5 to 27 fermions held together by a linear potential

N identical fermions move in the three-dimensional continuum at zero total momentum, with H = Σpᵢ²/2m + Σv(rᵢⱼ) over all pairs and v(r) = r. Units are ħ = m = 1. They have two spin states. Bound the bottom E of the spectrum when these hold 4 + 1, 10 + 1 or 19 + 8 particles.

Bounds are rounded outwards (lower ones down, upper ones up), with each boson energy in the summary rounded up. Gaps come from the printed numbers.

Pairs. At zero total momentum H is the sum over pairs of ap² + v with a = 2/N (Hall–Post), so an even pair is above that operator's lowest even level, and an odd pair above its lowest odd one. Even pairs outnumber odd ones by at most Σ(column − row) over the Young diagram whose columns are the spin populations.
Stars. H is also half the sum, over each choice of a central particle, of the others moving independently around it in ap² + v with a = 1/(N − 1) (Lévy-Leblond). They must fill its levels by Pauli's rule. Let Fₙ be the sum of the lowest n states; labels such as 1p count the levels within a partial wave. A spin state with n particles then contributes [(N − n)Fₙ + nFₙ₋₁]/2.
Upper bounds come from determinants of oscillator orbitals, the lowest being exp(−r²/2s), filled in the order x, y, z, xx, xy, xz, yy, …. With Q quanta, their internal kinetic energy is (Q + (3/2)(N − 1))/2s, and their potential energy is a sum of Talmi integrals Iₖ, the means of v in the densities r²ᵏ exp(−r²/2s). As v is concave in r², any tangent α + λr² lies above it, and that solvable problem bounds E from the same side (envelope theory).

N = 4 + 1. At a = 2/5 the even and odd levels are at least 1.722 and 2.476. The diagram gives −5, so on average at least 7.5 of the 10 pairs are odd, and E ≥ 2.5 × 1.722 + 7.5 × 2.476 ≥ 22.87. At a = 1/4 the lowest states are at or above 1.472 (1s) and 2.117 (1p ×3), so E ≥ 0.5 F₄ + 2 F₃ + 2 F₁ = 0.5 × 7.823 + 2 × 5.706 + 2 × 1.472 ≥ 18.26. The determinant has Q = 3 and ⟨H⟩ = 4.5/s + (5/2)I₀ + (15/2)I₁. At s = 0.588, I₀, I₁, … ≈ 1.224, 1.632, so ⟨H⟩ ≈ 7.65 + 15.30 and E ≤ 22.95. The tangent at r = 1.59 has α ≈ 0.79500 and λ ≈ 0.31447, so E ≤ 10α + 9√(10λ) ≤ 23.91.

N = 10 + 1. At a = 2/11 the even and odd levels are at least 1.324 and 1.904. The diagram gives −44, so on average at least 49.5 of the 55 pairs are odd, and E ≥ 5.5 × 1.324 + 49.5 × 1.904 ≥ 101.5. At a = 1/10 the lowest states are at or above 1.085 (1s), 1.560 (1p ×3), 1.897 (2s) and 1.971 (1d ×5), so E ≥ 0.5 F₁₀ + 5 F₉ + 5 F₁ = 0.5 × 17.517 + 5 × 15.546 + 5 × 1.085 ≥ 91.9. The determinant has Q = 15 and ⟨H⟩ = 15/s + (35/8)I₀ + 45I₁ − (165/8)I₂ + (105/4)I₃. At s = 0.383, I₀, I₁, … ≈ 0.9876, 1.317, 1.580, 1.806, so ⟨H⟩ ≈ 39.2 + 78.4 and E ≤ 117.6. The tangent at r = 1.48 has α ≈ 0.7400 and λ ≈ 0.3378, so E ≤ 55α + 30√(22λ) ≤ 122.5.

N = 19 + 8. At a = 2/27 the even and odd levels are at least 0.981 and 1.411. The diagram gives −191, so at least 271 of the 351 pairs are odd, and E ≥ 80 × 0.981 + 271 × 1.411 ≥ 460.8. At a = 1/26 the lowest states are at or above 0.789 (1s), 1.134 (1p ×3), 1.379 (2s), 1.433 (1d ×5), 1.648 (2p ×3) and 1.704 (1f ×7), so E ≥ 4 F₁₉ + 9.5 F₁₈ + 9.5 F₈ + 4 F₇ = 4 × 27.903 + 9.5 × 26.199 + 9.5 × 9.869 + 4 × 8.436 ≥ 488.0. The determinant has Q = 53 and ⟨H⟩ = 46/s + (1261/32)I₀ + (13311/64)I₁ − (1123/8)I₂ + (9377/32)I₃ − (4941/32)I₄ + (6743/64)I₅. At s = 0.223, I₀, I₁, … ≈ 0.7536, 1.005, 1.206, 1.378, 1.531, 1.670, so ⟨H⟩ ≈ 206.3 + 412.8 and E ≤ 619.1. The tangent at r = 1.23 has α ≈ 0.6150 and λ ≈ 0.4065, so E ≤ 351α + 92√(54λ) ≤ 647.0.

Summary. The first bound puts every pair in the even level. The gap is between the best lower bound and the upper one, relative to the trial state's kinetic energy.
N | no Pauli rule | parity | stars | upper bound | gap
4 + 1 | 17.22 | 22.87 | 18.26 | 22.95 | 1.0% (parity)
10 + 1 | 72.8 | 101.5 | 91.9 | 117.6 | 41% (parity)
19 + 8 | 344.3 | 460.8 | 488.0 | 619.1 | 64% (stars)
Subtracting the energy of a Gaussian state of as many bosons proves that antisymmetry costs at least 22.87 − 17.28 = 5.59 for N = 5, 101.5 − 73.1 = 28.4 for N = 11 and 488.0 − 345.7 = 142.3 for N = 27.